Three Coulomb attractions of strengths 3, 4 and 4 between masses 1, 1 and 2

In the 3D continuum (ħ = 1), three particles with masses 1, 1 and 2 have
H = p₁²/2 + p₂²/2 + p₃²/4 − 3/r₁₂ − 4/r₁₃ − 4/r₂₃.
E is the bottom of the spectrum at zero total momentum, with no exchange symmetry imposed.

Final and intermediate bounds are rounded outwards (lower ones down, upper ones up), with their coefficients rounded in the safe direction and the minima after the result to the nearest. Gaps come from the printed bounds.

1. Pairs. If the momentum k is conjugate to a separation r, then ak² − g/r is a hydrogen atom, so at least −g²/(4a). A sum of such terms is at least the sum of their minima. If each particle splits its kinetic energy equally among its pairs, they get a = 1/2, 3/8, 3/8, and E ≥ −(9/(1/2) + 2·16/(3/8))/4 = −155/6 ≥ −25.84.

2. Pairs at zero total momentum. Each of these momenta is conjugate to its pair's separation, and is squared using p₁ + p₂ + p₃ = 0:
k₁₂ = p₁/2 − p₂/2, k₁₂² = p₁²/2 + p₂²/2 − p₃²/4
k₁₃ = 2p₁/3 − p₃/3, k₁₃² = 2p₁²/3 − 2p₂²/9 + p₃²/3
k₂₃ = 2p₂/3 − p₃/3, k₂₃² = −2p₁²/9 + 2p₂²/3 + p₃²/3
The kinetic energy is at least k₁₂²/2 + 9k₁₃²/16 + 9k₂₃²/16, term by term:
p₁²: (1/2)(1/2) + (2/3)(9/16) − (2/9)(9/16) = 1/2
p₂²: (1/2)(1/2) − (2/9)(9/16) + (2/3)(9/16) = 1/2
p₃²: −(1/4)(1/2) + (1/3)(9/16) + (1/3)(9/16) = 1/4
So E ≥ −(9/(1/2) + 2·16/(9/16))/4 = −337/18 ≥ −18.73.

3. Local energy. The positive ψ = exp(−3r₁₂/2 − 8r₁₃/3 − 8r₂₃/3) cancels every 1/r, and by Barta's inequality E is at least the least value of
Hψ/ψ = −9/4 − 16/3 − 16/3 − 4·cos θ₁ − 4·cos θ₂ − (32/9)·cos θ₃,
where θᵢ is the triangle's angle at i. With unit vectors eᵢ along the opposite sides, taken round the triangle, Σ wᵢ cos θᵢ = w₁w₂w₃(Σ 1/wᵢ² − |Σ eᵢ/wᵢ|²)/2. Dropping the square leaves (4·4/(32/9) + 4·(32/9)/4 + 4·(32/9)/4)/2 = 209/36. So E ≥ −18.73.

4. A trial state. Any state's mean energy bounds E from above. Put r₁₂ = x + y, r₁₃ = x + z, r₂₃ = y + z, with volume r₁₂r₁₃r₂₃ dx dy dz. For the weight exp(−αx − βy − γz), let Π = αβγ. In units of 1/Π³, the overlap (the integral of 1) is 2(α + β + γ)(αβ + αγ + βγ) − 4Π, and the integral of 1/r₁₂ is 2α²β² + (α + β + γ)Π. By parts, ψ = e^(−F) has ⟨p²⟩ = ⟨∇²F⟩/2. Take ψ = exp(−r₁₂/2 − r₁₃ − r₂₃).
ψ² has (α, β, γ) = (3, 3, 4), Π = 36 and overlap 2·10·33 − 4·36 = 516. 1/r₁₂ gives 2·9² + 360 = 522, 1/r₁₃ gives 2·12² + 360 = 648 and 1/r₂₃ gives 2·12² + 360 = 648.
Then p₁² gives (1/2)·522 + 648 = 909, p₂² gives (1/2)·522 + 648 = 909 and p₃² gives 648 + 648 = 1296. The kinetic energy is (1/2)·909 + (1/2)·909 + (1/4)·1296 = 1233 and the net attraction is 3·522 + 4·648 + 4·648 = 6750.
Multiplying the exponents by λ gives ⟨H⟩ ≤ 2.3896λ² − 13.081λ. At λ ≈ 2.737, E ≤ −13.081²/(4·2.3896) ≤ −17.90.

Result: −18.73 ≤ E ≤ −17.90. Relative to the trial state's total binding, 17.90, the gaps are 44.4% (equal shares), 4.6% (tuned shares) and 4.6% (local energy). A large basis gives −17.92 (uncertified), 0.81 above the lower bound and 0.02 below the upper.

In the trial state at λ = 2.737, ⟨p₁²⟩ ≈ 13.197, ⟨p₂²⟩ ≈ 13.197 and ⟨p₃²⟩ ≈ 18.815. The pair terms of step 2 then average:
12: (1/2)·8.4933 − 3·2.7688 ≈ −4.06, against the minimum −4.50
13: (9/16)·12.137 − 4·3.4372 ≈ −6.92, against the minimum −7.11
23: (9/16)·12.137 − 4·3.4372 ≈ −6.92, against the minimum −7.11

Second case. Three particles with masses 1, 1 and 2 have
H = p₁²/2 + p₂²/2 + p₃²/4 − 4/r₁₂ − 1/r₁₃ − 2/r₂₃.

1. Pairs. If each particle splits its kinetic energy equally among its pairs, they get a = 1/2, 3/8, 3/8, and E ≥ −(16/(1/2) + 1/(3/8) + 4/(3/8))/4 = −34/3 ≥ −11.334.

2. Pairs at zero total momentum.
k₁₂ = 0.57p₁ − 0.43p₂, k₁₂² = 0.57p₁² + 0.43p₂² − 0.2451p₃²
k₁₃ = 0.4p₁ − 0.6p₃, k₁₃² = 0.4p₁² − 0.24p₂² + 0.6p₃²
k₂₃ = p₂/3 − 2p₃/3, k₂₃² = −2p₁²/9 + p₂²/3 + 2p₃²/3
The kinetic energy is at least 0.907k₁₂² + 0.233k₁₃² + 0.497k₂₃², term by term:
p₁²: 0.57·0.907 + 0.4·0.233 − (2/9)·0.497 ≤ 1/2
p₂²: 0.43·0.907 − 0.24·0.233 + (1/3)·0.497 ≤ 1/2
p₃²: −0.2451·0.907 + 0.6·0.233 + (2/3)·0.497 ≤ 1/4
So E ≥ −(16/0.907 + 1/0.233 + 4/0.497)/4 ≥ −7.496.

3. Local energy. The positive ψ = exp(−2r₁₂ − 2r₁₃/3 − 4r₂₃/3) cancels every 1/r, and by Barta's inequality E is at least the least value of
Hψ/ψ = −4 − 1/3 − 4/3 − (4/3)·cos θ₁ − (8/3)·cos θ₂ − (4/9)·cos θ₃,
where θᵢ is the triangle's angle at i. With unit vectors eᵢ along the opposite sides, taken round the triangle, Σ wᵢ cos θᵢ = w₁w₂w₃(Σ 1/wᵢ² − |Σ eᵢ/wᵢ|²)/2. Here that vector's length is at least 9/4 − 3/8 − 3/4 ≥ 0, so the cosine terms are largest on a line with particle 3 in the middle, where they give 8/3 + 4/3 − 4/9 = 32/9. So E ≥ −9.223.

4. A trial state. Take ψ = exp(−5r₁₂/2 − 3r₁₃/2 − 2r₂₃).
ψ² has (α, β, γ) = (8, 9, 7), Π = 504 and overlap 2·24·191 − 4·504 = 7152. 1/r₁₂ gives 2·72² + 12096 = 22464, 1/r₁₃ gives 2·56² + 12096 = 18368 and 1/r₂₃ gives 2·63² + 12096 = 20034.
Then p₁² gives (5/2)·22464 + (3/2)·18368 = 83712, p₂² gives (5/2)·22464 + 2·20034 = 96228 and p₃² gives (3/2)·18368 + 2·20034 = 67620. The kinetic energy is (1/2)·83712 + (1/2)·96228 + (1/4)·67620 = 106875 and the net attraction is 4·22464 + 18368 + 2·20034 = 148292.
Multiplying the exponents by λ gives ⟨H⟩ ≤ 14.944λ² − 20.734λ. At λ ≈ 0.6937, E ≤ −20.734²/(4·14.944) ≤ −7.191.

Result: −7.496 ≤ E ≤ −7.191. Relative to the trial state's total binding, 7.191, the gaps are 57.6% (equal shares), 4.2% (tuned shares) and 28.3% (local energy). A large basis gives −7.222 (uncertified).

In the trial state at λ = 0.6937, ⟨p₁²⟩ ≈ 5.6325, ⟨p₂²⟩ ≈ 6.4747 and ⟨p₃²⟩ ≈ 4.5498. The pair terms of step 2 then average:
12: 0.907·4.8795 − 4·2.1789 ≈ −4.290, against the minimum −4.410
13: 0.233·3.4290 − 1.7816 ≈ −0.983, against the minimum −1.073
23: 0.497·3.9398 − 2·1.9432 ≈ −1.928, against the minimum −2.012

Third case. Three particles with masses 1, 1 and 2 have
H = p₁²/2 + p₂²/2 + p₃²/4 − 4/r₁₂ − 1/r₁₃ − 3/r₂₃.

1. Pairs. If each particle splits its kinetic energy equally among its pairs, they get a = 1/2, 3/8, 3/8, and E ≥ −(16/(1/2) + 1/(3/8) + 9/(3/8))/4 = −44/3 ≥ −14.667.

2. Pairs at zero total momentum.
k₁₂ = 5p₁/8 − 3p₂/8, k₁₂² = 5p₁²/8 + 3p₂²/8 − 15p₃²/64
k₁₃ = p₁/2 − p₃/2, k₁₃² = p₁²/2 − p₂²/4 + p₃²/2
k₂₃ = 0.4p₂ − 0.6p₃, k₂₃² = −0.24p₁² + 0.4p₂² + 0.6p₃²
The kinetic energy is at least 0.855k₁₂² + 0.208k₁₃² + 0.577k₂₃², term by term:
p₁²: (5/8)·0.855 + (1/2)·0.208 − 0.24·0.577 ≤ 1/2
p₂²: (3/8)·0.855 − (1/4)·0.208 + 0.4·0.577 ≤ 1/2
p₃²: −(15/64)·0.855 + (1/2)·0.208 + 0.6·0.577 ≤ 1/4
So E ≥ −(16/0.855 + 1/0.208 + 9/0.577)/4 ≥ −9.780.

3. Local energy. The positive ψ = exp(−2r₁₂ − 2r₁₃/3 − 2r₂₃) cancels every 1/r, and by Barta's inequality E is at least the least value of
Hψ/ψ = −4 − 1/3 − 3 − (4/3)·cos θ₁ − 4·cos θ₂ − (2/3)·cos θ₃,
where θᵢ is the triangle's angle at i. With unit vectors eᵢ along the opposite sides, taken round the triangle, Σ wᵢ cos θᵢ = w₁w₂w₃(Σ 1/wᵢ² − |Σ eᵢ/wᵢ|²)/2. Here that vector's length is at least 3/2 − 1/4 − 3/4 ≥ 0, so the cosine terms are largest on a line with particle 3 in the middle, where they give 4 + 4/3 − 2/3 = 14/3. So E ≥ −12.

4. A trial state. Take ψ = exp(−3r₁₂ − 2r₁₃ − 7r₂₃/2).
ψ² has (α, β, γ) = (10, 13, 11), Π = 1430 and overlap 2·34·383 − 4·1430 = 20324. 1/r₁₂ gives 2·130² + 48620 = 82420, 1/r₁₃ gives 2·110² + 48620 = 72820 and 1/r₂₃ gives 2·143² + 48620 = 89518.
Then p₁² gives 3·82420 + 2·72820 = 392900, p₂² gives 3·82420 + (7/2)·89518 = 560573 and p₃² gives 2·72820 + (7/2)·89518 = 458953. The kinetic energy is (1/2)·392900 + (1/2)·560573 + (1/4)·458953 = 2365899/4 and the net attraction is 4·82420 + 72820 + 3·89518 = 671054.
Multiplying the exponents by λ gives ⟨H⟩ ≤ 29.103λ² − 33.017λ. At λ ≈ 0.5672, E ≤ −33.017²/(4·29.103) ≤ −9.364.

Result: −9.780 ≤ E ≤ −9.364. Relative to the trial state's total binding, 9.364, the gaps are 56.6% (equal shares), 4.4% (tuned shares) and 28.2% (local energy). A large basis gives −9.411 (uncertified).

Since ⟨k²⟩ ≥ ⟨1/r⟩², step 2 also shows that the true ground state has Σ a(⟨1/r⟩ − g/(2a))² ≤ 9.780 − 9.364 = 0.416. Hence
⟨1/r₁₂⟩ lies within √(0.416/0.855) of 4/(2·0.855), so between 1.64 and 3.04; the trial state has 2.30.
⟨1/r₁₃⟩ lies within √(0.416/0.208) of 1/(2·0.208), so between 0.98 and 3.82; the trial state has 2.03.
⟨1/r₂₃⟩ lies within √(0.416/0.577) of 3/(2·0.577), so between 1.75 and 3.45; the trial state has 2.50.